Bose–Hubbard model on the simple cubic lattice at filling 1/3

Each site of the infinite simple cubic lattice holds any number of bosons, n = b†b. A site has 6 neighbours.
H = −Σ_⟨ij⟩ K_ij + Σ u_i, with K_ij = b_i†b_j + h.c. and u = 15n(n − 1).
Bound e, the lowest energy per site at mean density ⟨n⟩ = 1/3.

Bounds and percentage ranges are rounded outwards (lower ends down, upper ends up), and the tail's coefficients down. Gaps and other percentages come from the printed numbers.

Anderson's bound writes H as a sum of overlapping cluster Hamiltonians h, each at least its lowest level. A chemical potential handles the density: replacing u by v = u + 6n shifts e by 2. Each h conserves N = Σ n, so small N can be diagonalized (levels at or near the minimum are rounded down, to certified floors). For the tail of large N, h is bounded by a sum of one-site floors, since ±K_ij ≤ n_i + n_j.
A bond has h = −K₁₂ + (1/6)(v₁ + v₂). On |1, 1⟩, |2, 0⟩ (symmetrized) it is [2, −2; −2, 7]. For N = 0…2 the lowest levels are 0, −0.0001, 1.298. For whole n the floor is 2.5n² − 2.5n ≥ 0 on each end, so h ≥ 0 for all N. So e ≥ −2 + 3 × (−0.0001) ≥ −2.001.

For the star of bonds around a site, let h be 0.52u + 1.76n at the centre, plus the mean of 0.48u + 1.39n − 3K over its 6 neighbours. For N = 0…8 the lowest levels are 0, −0.448, −0.6174, −0.6181, −0.474, −0.179, 0.317, 1.42, 3.346. For whole n the floor is 7.8n² − 9.04n ≥ 2n − 3.24 on the centre and 1.2n² − (881/600)n ≥ 2n − 2.2684 on each of 6 tips, so h ≥ 2N − 16.8504, which is at least 1.1496 from N = 9 on. The stars add up to H with u replaced by u + 3.15n, so e ≥ −1.05 − 0.6181 ≥ −1.669.

Trial states bound e from above. The best Gutzwiller product of one-site states that was found has probabilities P(0), P(1), … ≈ 0.671, 0.324, 0.005, <0.001, … with |⟨b⟩| = 0.52. From its unrounded amplitudes, on-site energy 0.136 and hopping −1.628 give e ≤ −1.492. Products of clusters of 2 sites, holding 1/6 of the bonds, give −1.498. Those of 4 sites, holding 1/3 of the bonds, give −1.505.

In the table, a cluster's bonds first have equal weights within a class, each with its share of its ends. Then each u, n and bond gets its own weight. The chemical potential is optimized for every entry. Sectors up to the listed N are certified one by one, on symmetric states, which hold the lowest level by Perron–Frobenius. A double star is a bond and every bond that touches it. Gaps from the reweighted bounds to −1.505 are relative to T = 1.64, the size of the hopping energy in the cluster product.
clusters | sites | N ≤ | states in the largest sector | e ≥ (equal) | e ≥ (reweighted) | gap | seconds
bonds | 2 | 24 | 13 | −2.001 | −2.001 | 30% | 0.07
4-rings | 4 | 5 | 10 | −1.788 | −1.788 | 17% | 0.03
two 4-rings on one bond | 6, 6 | 7 | 208 | −1.759 | −1.743 | 15% | 0.6
stars | 7 | 8 | 64 | −1.674 | −1.668 | 9.9% | 0.1
double stars | 12 | 13 | 5393 | −1.644 | −1.625 | 7.3% | 1

Once averaged over the lattice's symmetries, a state has the same ⟨n⟩, ⟨u⟩ and ⟨K⟩ throughout each class, and reweighting exploits that. The optimum of the equally weighted double stars has these uncertified averages:
part | averages | its best share of the class's u or K
α: 2 sites of degree 6 | ⟨n⟩ = 0.33, ⟨u⟩ = 0.102 | 0.62
β: 10 sites of degree 1 | ⟨n⟩ = 0.33, ⟨u⟩ = 0.092 | 0.38
1 bond α–α | ⟨K⟩ = 0.48 | 0.22
10 bonds α–β | ⟨K⟩ = 0.59 | 0.78
After reweighting, ⟨u⟩ = 0.103 on sites and ⟨K⟩ = 0.58 on bonds. Leaving the weights of n, of u or of the bonds unoptimized gives −1.629, −1.627 or −1.644. With all weights free, also making equivalent sites agree on every P(n) up to n = 4 adds nothing visible. At the reweighted optimum (−1.625) the 12-site cluster has N = 4, and P(n) ≈ 0.670, 0.327, 0.003, <0.001, … on a site of degree 6, against 0.671, 0.325, 0.004, <0.001, … in the cluster product. Thus −1.625 ≤ e ≤ −1.505, and the Gutzwiller bound is too high by 0.79% to 8.2% of T.

With the hopping scaled by s, using reweighted double stars:
s | e ≥ | Gutzwiller e ≤ | its largest |⟨b⟩|
1/4 | −0.384 | −0.344 | 0.49
1/2 | −0.784 | −0.709 | 0.50
3/4 | −1.199 | −1.092 | 0.51
5/4 | −2.062 | −1.906 | 0.53
3/2 | −2.507 | −2.331 | 0.54
2 | −3.416 | −3.209 | 0.55
As e is concave in s, the true hopping energy at s = 1 is at least (−3.416 + 1.505)/1 = −1.911 and at most (−1.505 + 0.384)/0.75 < −1.494.